H₄³⁺ as a zigzag, lowest π state: a lower bound from the local energy of a combination of Slater functions

An electron moves around these fixed nuclei, with positions (x, y, z) in bohr:
  1: charge 1 at (10, 3.44, 0)
  2: charge 1 at (4, −2, 0)
  3: charge 1 at (−4, 2, 0)
  4: charge 1 at (−10, −3.44, 0)
E is the lowest level that is odd in z. In atomic units, without the constant repulsion between the nuclei, H = −∇²/2 + V, where V is the sum over the nuclei of −(charge)/(distance from the nucleus). The lowest such state is χ = z times a positive function, as it has no nodes beyond those that its symmetry forces. Since ∇²χ = 0, ∇²(χf) = χΔf, where Δf = ∇²f + 2∇χ·∇f/χ.
A variational calculation with many Gaussians gives E ≈ −0.4319 (computed). The task is to prove a lower bound without a basis set.

Terms that are alike share a coefficient, and are written as sums:
  Σ is over all the nuclei
  Σ_A is over nuclei 1 and 4
  Σ_B is over nuclei 2 and 3
  Σ_K is over the pairs (1, 2) and (4, 3), 8.1 apart
  Σ_L is over the pair (2, 3), 8.9 apart
Inside a sum, a is the electron's distance from the first nucleus and b from the second. So |∇a| = 1 and Δa = 4/a, and c = ∇a·∇b is the cosine of the angle between the directions to the two nuclei. Also r² = x² + y² + z².

For a positive function P, which may have cusps but no kink across a surface, the local energy of φ = χP is
  W = Hφ/φ = V − ΔP/(2P).
For any state ψ of this symmetry, integration by parts gives ⟨ψ|H − W|ψ⟩ = ∫|∇ψ − ψ∇φ/φ|²/2 ≥ 0, so E ≥ inf W (Barta's inequality). If P is a linear combination of fixed functions, W ≥ a given bound is one linear constraint on the coefficients for each point, so the best bound comes from linear programs, and needs no integrals. Only a few constraints are active. Adding a multiple of f to P changes W at the rate ((V − W)f − Δf/2)/P. The sum of these rates, weighted by the active constraints' Lagrange multipliers, is the rate at which the best bound starts to change, so it gives the coefficient's sign. The exception is an f that outgrows P far away, as a negative coefficient would then make P negative. Limits are for ε → 0⁺. Where W diverges, the constraint is that its leading coefficient is not negative, and the rates are those of that coefficient. The rates use the printed coefficients. Multipliers and optimized values are only computed. The multipliers add up to 1, apart from those where W diverges, and negligible ones are left out. “Proved” means that P > 0 and W ≥ the bound were verified for all configurations by interval arithmetic on boxes, with 1/r as a coordinate far away, and with each pole bounded through its coefficient. Proved bounds are rounded down, and the gaps and their percentages come from the bounds and E as printed.

Far away, W tends to −k²/2 if P falls off as exp(−kr), so the bound can only approach E if k ≤ √(−2E) ≈ 0.929. Start with equal orbitals on all the nuclei, P = Σ(exp(−0.85a)). At a nucleus, W has a pole with coefficient 1.7/P minus the charge. For one nucleus of each kind:
  nucleus 1: P ≈ 1.001, coefficient 0.698
  nucleus 2: P ≈ 1.002, coefficient 0.697
No pole is negative, and E ≥ −0.619 is proved, which leaves a gap of 0.19 to the computed E. W is lowest at (0, 0, 0), 4.5 from nuclei 2 and 3, which is constraint (1).

Each new term comes from a scan of simple ones, with exponents and constants sized from the variational calculation. Every candidate in turn is added, with all the coefficients roughly optimized, and is set aside if that fails or makes them very large. One of the rest is picked by how close its bound comes to the computed E, with a penalty for a long formula. The other candidates shown are sampled afterwards, favouring those that gain, but leaving out any that beat it or nearly tie. Pairs of the candidates shown are tried too, though some may be skipped. A pair is kept only if it looks clearly better than those tried that include the term picked and have no tiny coefficient. The search also tries dropping a term that it added earlier. These tries are reported only when they are adopted.

Round 1. About 80 candidates are tried for a term βf, including these:
  f = Σ_L(ab exp(−0.425a − 0.425b)), Δf = Σ_L((4a/b + 4b/a − 0.85a(3 + c) − 0.85b(3 + c) + 2c + 0.36125ab(1 + c)) exp(−0.425a − 0.425b)). It outgrows P far away, so β ≥ 0.
  f = Σ_L(exp(−0.425a − 0.425b)/(a + b)), Δf = Σ_L((−1.7/(a(a + b)) − 1.7/(b(a + b)) + 0.36125(1 + c)/(a + b) − 4/(a(a + b)²) − 4/(b(a + b)²) + 1.7(1 + c)/(a + b)² + 4(1 + c)/(a + b)³) exp(−0.425a − 0.425b)).
  f = Σ_K((a − b) exp(−0.85a)), Δf = Σ_K((4/a − 3.4(a − b)/a − 4/b + 1.7(c − 1) + 0.7225(a − b)) exp(−0.85a)).
  f = Σ_B(a² exp(−0.85a)), Δf = Σ_B((10 − 6.8a + 0.7225a²) exp(−0.85a)). It outgrows P far away, so β ≥ 0.
  f = Σ_K(exp(−0.68a − 0.17b)), Δf = Σ_K((−2.72/a − 0.68/b + 0.0289(17 + 8c)) exp(−0.68a − 0.17b)).
With all the coefficients optimized again:
  f | rate at (1) | best β | bound
  Σ_L(ab exp(−0.425a − 0.425b)) | 2.1 | 0.67 | −0.578
  Σ_L(exp(−0.425a − 0.425b)/(a + b)) | 0.026 | 16 | −0.595
  Σ_K((a − b) exp(−0.85a)) | −0.0045 | no gain (meaning under about 1% of what is left to gain)
  Σ_B(a² exp(−0.85a)) | 2.6 | 0.16 | −0.535
  Σ_K(exp(−0.68a − 0.17b)) | −0.0022 | no gain
Keep Σ_B(a² exp(−0.85a)), so that P = Σ(exp(−0.85a)) + β Σ_B(a² exp(−0.85a)).
With β = 0.16, E ≥ −0.536 is proved, which leaves a gap of 0.10.
At the optimum, the active constraints are:
  (1) (6.91, 1.76, 0), 3.5 from nucleus 1: multiplier 0.95
  (2) (−2.8, 0.9, 0), 1.6 from nucleus 3: multiplier 0.05

Round 2. About 70 candidates are tried for a term γf, including these:
  f = Σ_K((a − b) exp(−0.85a)).
  f = Σ_A(exp(−1.5a)), Δf = Σ_A((2.25 − 6/a) exp(−1.5a)).
  f = exp(−0.85√(50 + r²)), Δf = (0.7225r²/(50 + r²) + 0.85r²/((50 + r²)√(50 + r²)) − 4.25/√(50 + r²)) exp(−0.85√(50 + r²)).
  f = x² exp(−0.85√(20 + r²))/(20 + r²), Δf = (2/(20 + r²) − 7.65x²/((20 + r²)√(20 + r²)) − 18x²/(20 + r²)² + 0.7225r²x²/(20 + r²)² + 4.25r²x²/((20 + r²)²√(20 + r²)) + 8r²x²/(20 + r²)³) exp(−0.85√(20 + r²)).
  f = Σ_L(b² exp(−0.85a) + a² exp(−0.85b)), Δf = Σ_L((10 − 3.4b²/a + 0.7225b² − 3.4bc) exp(−0.85a) + (10 − 3.4a²/b + 0.7225a² − 3.4ac) exp(−0.85b)).
With all the coefficients optimized again:
  f | rates at (1), (2) | weighted sum | best γ | bound
  Σ_K((a − b) exp(−0.85a)) | 0.55, −0.0049 | 0.52 | 0.028 | −0.521
  Σ_A(exp(−1.5a)) | −0.015, −0.000010 | −0.014 | −0.34 | −0.531
  exp(−0.85√(50 + r²)) | −0.00015, −0.00077 | −0.00018 | −6.3 | −0.534
  x² exp(−0.85√(20 + r²))/(20 + r²) | −0.00011, 0.0017 | −0.000020 | no gain
  Σ_L(b² exp(−0.85a) + a² exp(−0.85b)) | −0.96, −1.3 | −0.98 | no gain
Keep Σ_K((a − b) exp(−0.85a)), so that P = Σ(exp(−0.85a)) + β Σ_B(a² exp(−0.85a)) + γ Σ_K((a − b) exp(−0.85a)).
With γ = 0.03 and β = 0.14, E ≥ −0.523 is proved, which leaves a gap of 0.091.

Round 3. So far k = 0.85. Try other values in P = Σ(exp(−ka)) + β Σ_B(a² exp(−ka)) + γ Σ_K((a − b) exp(−ka)), optimizing the coefficients for each:
  k = 0.66: −0.537
  k = 0.74: −0.530
  k = 0.8: −0.524
  k = 0.85: −0.521
  k = 0.87: −0.520
  k = 0.92: −0.519
Keep k = 0.92, so that P = Σ(exp(−0.92a)) + β Σ_B(a² exp(−0.92a)) + γ Σ_K((a − b) exp(−0.92a)).
With γ = 0.09 and β = 0.2, E ≥ −0.52 is proved, which leaves a gap of 0.088.
At the optimum, the active constraints are:
  (1) (0, 0, 0), 4.5 from nuclei 2 and 3: multiplier 0.872
  (2) (2.9, −0.9, 0), 1.6 from nucleus 2: multiplier 0.12
  (3) (−4.7, −5.6, 0), 5.7 from nucleus 4: multiplier 0.008

Round 4. About 70 candidates are tried for a term δf, including these:
  f = Σ_L(ab exp(−0.46a − 0.46b)), Δf = Σ_L((4a/b + 4b/a − 0.92a(3 + c) − 0.92b(3 + c) + 2c + 0.4232ab(1 + c)) exp(−0.46a − 0.46b)).
  f = Σ_B(a² exp(−1.5a)), Δf = Σ_B((10 − 12a + 2.25a²) exp(−1.5a)).
  f = exp(−0.92√(50 + r²)), Δf = (0.8464r²/(50 + r²) + 0.92r²/((50 + r²)√(50 + r²)) − 4.6/√(50 + r²)) exp(−0.92√(50 + r²)).
  f = Σ_K(a² exp(−0.92b)), Δf = Σ_K((10 − 3.68a²/b + 0.8464a² − 3.68ac) exp(−0.92b)).
  f = z² exp(−1.5√(20 + r²)), Δf = (6 + 2.25r²z²/(20 + r²) + 1.5r²z²/((20 + r²)√(20 + r²)) − 13.5z²/√(20 + r²)) exp(−1.5√(20 + r²)).
  f = Σ_L(exp(−0.46a − 0.46b)/(a + b)), Δf = Σ_L((−1.84/(a(a + b)) − 1.84/(b(a + b)) + 0.4232(1 + c)/(a + b) − 4/(a(a + b)²) − 4/(b(a + b)²) + 1.84(1 + c)/(a + b)² + 4(1 + c)/(a + b)³) exp(−0.46a − 0.46b)).
With all the coefficients optimized again:
  f | rates at (1), (2), (3) | weighted sum | best δ | bound
  Σ_L(ab exp(−0.46a − 0.46b)) | 0.29, −0.25, 0.081 | 0.22 | 0.19 | −0.512
  Σ_B(a² exp(−1.5a)) | −0.045, 0.13, −0.014 | −0.024 | −0.10 | −0.518
  exp(−0.92√(50 + r²)) | 0.0019, −0.00053, 0.00015 | 0.0016 | 60 | −0.515
  Σ_K(a² exp(−0.92b)) | −1.2, 13, −0.55 | 0.51 | no gain
  z² exp(−1.5√(20 + r²)) | −0.022, −0.0025, −0.00042 | −0.019 | −1.7 | −0.518
  Σ_L(exp(−0.46a − 0.46b)/(a + b)) | 0.0044, 0.0019, −0.00013 | 0.0041 | no gain
Keep Σ_L(ab exp(−0.46a − 0.46b)), so that P = Σ(exp(−0.92a)) + β Σ_B(a² exp(−0.92a)) + γ Σ_K((a − b) exp(−0.92a)) + δ Σ_L(ab exp(−0.46a − 0.46b)).
With δ = 0.2, γ = 0.09 and β = 0.1, E ≥ −0.515 is proved, which leaves a gap of 0.083.

Round 5. About 70 candidates are tried for a term ηf, including these:
  f = exp(−0.92√(50 + r²)).
  f = Σ_K(exp(−0.184a − 0.736b)), Δf = Σ_K((−0.736/a − 2.944/b + 0.033856(17 + 8c)) exp(−0.184a − 0.736b)).
  f = y² exp(−0.92√(20 + r²))/(20 + r²), Δf = (2/(20 + r²) − 8.28y²/((20 + r²)√(20 + r²)) − 18y²/(20 + r²)² + 0.8464r²y²/(20 + r²)² + 4.6r²y²/((20 + r²)²√(20 + r²)) + 8r²y²/(20 + r²)³) exp(−0.92√(20 + r²)).
  f = Σ_K(exp(−0.75a − 0.75b)), Δf = Σ_K((−3/a − 3/b + 1.125 + 1.125c) exp(−0.75a − 0.75b)).
  f = Σ_K(exp(−0.46a − 0.46b)), Δf = Σ_K((−1.84/a − 1.84/b + 0.4232(1 + c)) exp(−0.46a − 0.46b)).
With all the coefficients optimized again:
  f | best η | bound
  exp(−0.92√(50 + r²)) | −37 | −0.510
  Σ_K(exp(−0.184a − 0.736b)) | 2.9 | −0.507
  y² exp(−0.92√(20 + r²))/(20 + r²) | no gain
  Σ_K(exp(−0.75a − 0.75b)) | 8.4 | −0.508
  Σ_K(exp(−0.46a − 0.46b)) | 1.2 | −0.494
Keep Σ_K(exp(−0.46a − 0.46b)), so that P = Σ(exp(−0.92a)) + β Σ_B(a² exp(−0.92a)) + γ Σ_K((a − b) exp(−0.92a)) + δ Σ_L(ab exp(−0.46a − 0.46b)) + η Σ_K(exp(−0.46a − 0.46b)).
With η = 1, δ = 0.3, γ = 0.08 and β = 0.02, E ≥ −0.496 is proved, which leaves a gap of 0.064.

Round 6. The term Σ_B(a² exp(−0.92a)) now adds little, as the others alone can reach −0.495.
Drop it, so that P = Σ(exp(−0.92a)) + γ Σ_K((a − b) exp(−0.92a)) + δ Σ_L(ab exp(−0.46a − 0.46b)) + η Σ_K(exp(−0.46a − 0.46b)).
With η = 1.7, δ = 0.3 and γ = 0.07, E ≥ −0.497 is proved, which leaves a gap of 0.065.

Round 7. About 70 candidates are tried for a term βf, including these:
  f = Σ_A(exp(−0.92a)/(10 + a)), Δf = Σ_A((−3.68/(a(10 + a)) + 0.8464/(10 + a) − 4/(a(10 + a)²) + 1.84/(10 + a)² + 2/(10 + a)³) exp(−0.92a)).
  f = Σ_L(exp(−0.75a − 0.75b)), Δf = Σ_L((−3/a − 3/b + 1.125 + 1.125c) exp(−0.75a − 0.75b)).
  f = Σ_B(a² exp(−0.92a)), Δf = Σ_B((10 − 7.36a + 0.8464a²) exp(−0.92a)).
  f = Σ_K(a² exp(−0.92b)).
  f = z² exp(−0.92√(20 + r²))/(20 + r²), Δf = (6/(20 + r²) − 8.28z²/((20 + r²)√(20 + r²)) − 18z²/(20 + r²)² + 0.8464r²z²/(20 + r²)² + 4.6r²z²/((20 + r²)²√(20 + r²)) + 8r²z²/(20 + r²)³) exp(−0.92√(20 + r²)).
With all the coefficients optimized again:
  f | best β | bound
  Σ_A(exp(−0.92a)/(10 + a)) | −9.2 | −0.494
  Σ_L(exp(−0.75a − 0.75b)) | 10 | −0.492
  Σ_B(a² exp(−0.92a)) | 0.0021 | −0.494
  Σ_K(a² exp(−0.92b)) | 0.0015 | −0.494
  z² exp(−0.92√(20 + r²))/(20 + r²) | −21 | −0.491
Keep z² exp(−0.92√(20 + r²))/(20 + r²), so that P = Σ(exp(−0.92a)) + γ Σ_K((a − b) exp(−0.92a)) + δ Σ_L(ab exp(−0.46a − 0.46b)) + η Σ_K(exp(−0.46a − 0.46b)) + βz² exp(−0.92√(20 + r²))/(20 + r²).
With β = −20, η = 2, δ = 0.76 and γ = 0.07, E ≥ −0.492 is proved, which leaves a gap of 0.060.

Round 8. About 70 candidates are tried for a term ζf, including these:
  f = Σ_K(exp(−0.92b)/(5 + a)), Δf = Σ_K((−3.68/(b(5 + a)) + 0.8464/(5 + a) − 4/(a(5 + a)²) + 1.84c/(5 + a)² + 2/(5 + a)³) exp(−0.92b)).
  f = Σ_A(a³ exp(−0.92a)), Δf = Σ_A((18a − 9.2a² + 0.8464a³) exp(−0.92a)). It outgrows P far away, so ζ ≥ 0.
  f = Σ_K((a + b)² exp(−0.46a − 0.46b)), Δf = Σ_K((8(a + b)/a − 1.84(a + b)²/a + 8(a + b)/b − 1.84(a + b)²/b + 4(1 + c) − 3.68(1 + c)(a + b) + 0.4232(1 + c)(a + b)²) exp(−0.46a − 0.46b)).
  f = Σ_K(exp(−0.92b)/(10 + a)), Δf = Σ_K((−3.68/(b(10 + a)) + 0.8464/(10 + a) − 4/(a(10 + a)²) + 1.84c/(10 + a)² + 2/(10 + a)³) exp(−0.92b)).
With all the coefficients optimized again:
  f | best ζ | bound
  Σ_K(exp(−0.92b)/(5 + a)) | no gain
  Σ_A(a³ exp(−0.92a)) | 0.016 | −0.477
  Σ_K((a + b)² exp(−0.46a − 0.46b)) | 0.010 | −0.471
  Σ_K(exp(−0.92b)/(10 + a)) | no gain
Keep Σ_K((a + b)² exp(−0.46a − 0.46b)), so that P = Σ(exp(−0.92a)) + γ Σ_K((a − b) exp(−0.92a)) + δ Σ_L(ab exp(−0.46a − 0.46b)) + η Σ_K(exp(−0.46a − 0.46b)) + βz² exp(−0.92√(20 + r²))/(20 + r²) + ζ Σ_K((a + b)² exp(−0.46a − 0.46b)).
With ζ = 0.011, β = −9, η = 1.6, δ = 0.45 and γ = 0.07, E ≥ −0.472 is proved, which leaves a gap of 0.040.

In all, P = Σ(exp(−0.92a)) + 0.07 Σ_K((a − b) exp(−0.92a)) + 0.45 Σ_L(ab exp(−0.46a − 0.46b)) + 1.6 Σ_K(exp(−0.46a − 0.46b)) − 9z² exp(−0.92√(20 + r²))/(20 + r²) + 0.011 Σ_K((a + b)² exp(−0.46a − 0.46b))
gives E ≥ −0.472. The gap is 9.3% of the binding energy, −E.